Spin conditions in density-matrix bounds: CN⁺, (6e, 6o)

The bond length is set to 1.23 Å. H is the Coulomb Hamiltonian of 6 electrons in the 6 natural orbitals of a CASSCF/cc-pVDZ solution, averaged equally over ³B₁ and ¹A₁, with 3 inner orbitals (3 a₁) kept full. This finite model is defined by its integrals in double precision, and its lower bounds say nothing about the continuum.

Orbitals (C2v labels; main atomic weights):
1 (b₂): π; N 2p 59%, C 2p 40%
2 (a₁): mixed σ; N 2p 36%, C 2s 30%, N 2s 27%
3 (b₁): π; N 2p 59%, C 2p 40%
4 (a₁): mixed σ; C 2p 38%, C 2s 28%, N 2p 27%
5 (b₂), 6 (b₁): π*; C 2p 58%, N 2p 41%

The determinant Φ with occupations |221100⟩ and unpaired spins up lies at −91.7096 hartree. E is H's lowest triplet eigenvalue, in millihartree (mEh) from there, and −E will be called the correlation energy. How much does each way of imposing the spin tighten the lower bound, and can the bounds order the triplet and the singlet of this H?

Energy bounds are rounded outwards (lower ones down, upper ones up). The gaps and percentages that follow come from the printed numbers.

⟨H⟩ is linear in the one- and two-electron density matrices (the moments), so its minimum under conditions that every state obeys is a lower bound, here certified in interval arithmetic. The minimizing moments are called the optimum. With annihilators a, occupations n = a†a and their total N, ⟨B†B⟩ ≥ 0 for any linear combination B of monomials aa (D), a†a† (Q) or a†a (G). For aaa (T1) or a†aa (T2), the three-electron terms cancel in ⟨B†B + BB†⟩ ≥ 0. T2′ is ⟨B†B + CC†⟩ ≥ 0, where C is of type a†aa and B adds single annihilators to it.

Full CI (48 ³B₁ functions) gives a state Ψ with the leading weights |221100⟩ 0.878, |021120⟩ 0.022, |111210⟩ 0.022, |210201⟩ 0.019, |211200⟩ 0.015, |120111⟩ 0.015 and occupations 1.904, 1.909, 0.971, 1.053, 0.103, 0.060. Another triplet lies only about 1.2 mEh higher, so an optimum may resemble a mixture of states more than Ψ. Ψ proves E ≤ −121.63 and is numerically exact, so a lower bound's gap to that is its own slack. The lowest singlet (¹A₁, led by |222000⟩ 0.717, |202200⟩ 0.084) is at most −142.28, the lowest quintet (⁵A₁, led by |211101⟩ 0.468, |112110⟩ 0.423) is at most 93.0 and the lowest septet (⁷A₁, led by |111111⟩ 1.00) is at most 274.7.

With only ⟨X(N − 6)⟩ = 0, for X = 1 or a†a, every spin is admitted, so the singlet caps the bound at −142.28. ⟨X(S_z − 1)⟩ = 0 admits every S ≥ 1. ⟨S²⟩ = 2 on spin-averaged moments admits mixtures, such as 5/6 singlet and 1/6 septet (5/6×0 + 1/6×12 = 2). Those trial states give 5/6×(−142.28) + 1/6×274.7 ≈ −72.8, which is above E, so this mixture does no harm. One can also fix ⟨S²⟩ together with any S_z of the triplet. In the top component, S_z = 1, which is Ψ's and has 4 ↑ and 2 ↓ electrons, ⟨S₋S₊⟩ = 2 − 1×2 = 0, so ⟨XS₊⟩ = 0 as well.

Lower bounds on E, with gaps over the correlation energy:
imposed | moments | DQG | DQG+T1 | DQG+T1+T2′ | seconds | ⟨S²⟩ at DQG
no spin | 120 | −190.3 (56%) | −166.5 (37%) | −147.2 (21%) | 0.08/0.1/0.4 | 1.18
S², averaged | 120 | −183.6 (51%) | −152.7 (26%) | −136.11 (12%) | 0.06/0.1/0.3 | 2.00
S_z = 1 alone | 276 | −143.6 (18%) | −131.34 (8.0%) | −125.41 (3.1%) | 0.1/0.2/1.0 | 2.15
S², S_z = 0 | 276 | −182.9 (50%) | −150.1 (23%) | −135.38 (11%) | 0.1/0.2/1.3 | 2.00
S², S_z = 1, S₊ | 276 | −142.2 (17%) | −131.01 (7.7%) | −124.83 (2.6%) | 0.1/0.3/1.0 | 2.00

The top component closes 67% of the averaged DQG gap.

With S_z = 1 alone, the DQG optimum breaks ⟨XS₊⟩ = 0 for X = a†₁↓a₁↑.
term of XS₊ | Ψ | that optimum
n₁↓ − n₁↑n₁↓ | 0.021 | 0.034
a†₁↓a†₂↑a₂↓a₁↑ | −0.008 | −0.001
a†₁↓a†₃↑a₃↓a₁↑ | −0.001 | 0.018
a†₁↓a†₄↑a₄↓a₁↑ | −0.001 | 0.009
a†₁↓a†₅↑a₅↓a₁↑ | −0.013 | −0.005
a†₁↓a†₆↑a₆↓a₁↑ | 0.002 | 0.003
sum | 0.000 | 0.058

Even in the top component, the DQG optimum violates T1, for example on orbitals 1 [π] and 5 [π*]. For B = a₅↑a₁↓a₁↑ (braces are anticommutators), {B†, B} = n₁↑n₁↓n₅↑ + (1−n₁↑)(1−n₁↓)(1−n₅↑) = 1 − n₁↑ − n₁↓ − n₅↑ + n₁↑n₁↓ + n₁↑n₅↑ + n₁↓n₅↑ has the mean 0.004 in Ψ, but −0.013 in that optimum. Alone, this inequality gains next to nothing.

There too, the DQG optimum violates T2, for example on orbitals 1, 3 [π] and 5, 6 [π*]. Take B₁ = a†₃↑a₁↓a₁↑ and B₂ = a†₆↑a₅↑a₁↓.
rounded mean of | Ψ | DQG
{B₁†, B₁} = n₁↑n₁↓(1−n₃↑) + (1−n₁↑)(1−n₁↓)n₃↑ = n₃↑ + n₁↑n₁↓ − n₁↑n₃↑ − n₁↓n₃↑ | 0.043 | 0.050
{B₂†, B₂} = n₁↓n₅↑(1−n₆↑) + (1−n₁↓)(1−n₅↑)n₆↑ | 0.031 | 0.008
{B₁†, B₂} = −[n₁↓ + (1−n₁↓)]a†₁↑a†₆↑a₅↑a₃↑ = −a†₁↑a†₆↑a₅↑a₃↑ | 0.033 | 0.042
In the last column the cross term's size exceeds the Cauchy–Schwarz limit √(0.050×0.008) = 0.020. For B = B₁ − B₂, ⟨B†B + BB†⟩ = 0.050 + 0.008 − 2×0.042 = −0.026, against 0.008 in Ψ. Alone, this 2×2 block gives E ≥ −141.7, closing 2.4% of the gap.

With averaged moments, the DQG optimum violates T1, for example on orbitals 3 [π] and 6 [π*]. For B = a₆↑a₃↓a₃↑, {B†, B} = n₃↑n₃↓n₆↑ + (1−n₃↑)(1−n₃↓)(1−n₆↑) = 1 − n₃↑ − n₃↓ − n₆↑ + n₃↑n₃↓ + n₃↑n₆↑ + n₃↓n₆↑ has the mean 0.024 in the averaged Ψ, but −0.032 in that optimum.

The singlet is bounded with averaged moments and ⟨S²⟩ = 0. With the top component's bounds and the two trial energies, that encloses its height above the triplet.
conditions | singlet ≥ | at least | at most
DQG | −172.9 | −172.9 − (−121.63) = −51.27 | −142.28 − (−142.2) = −0.08
DQG+T1 | −159.35 | −159.35 − (−121.63) = −37.72 | −142.28 − (−131.01) = −11.27
DQG+T1+T2′ | −145.92 | −145.92 − (−121.63) = −24.29 | −142.28 − (−124.83) = −17.45
DQG proves that the singlet is the lower of the two in these orbitals, and the last rung pins the splitting to a width of 6.84, or 33% of the trial energies' difference.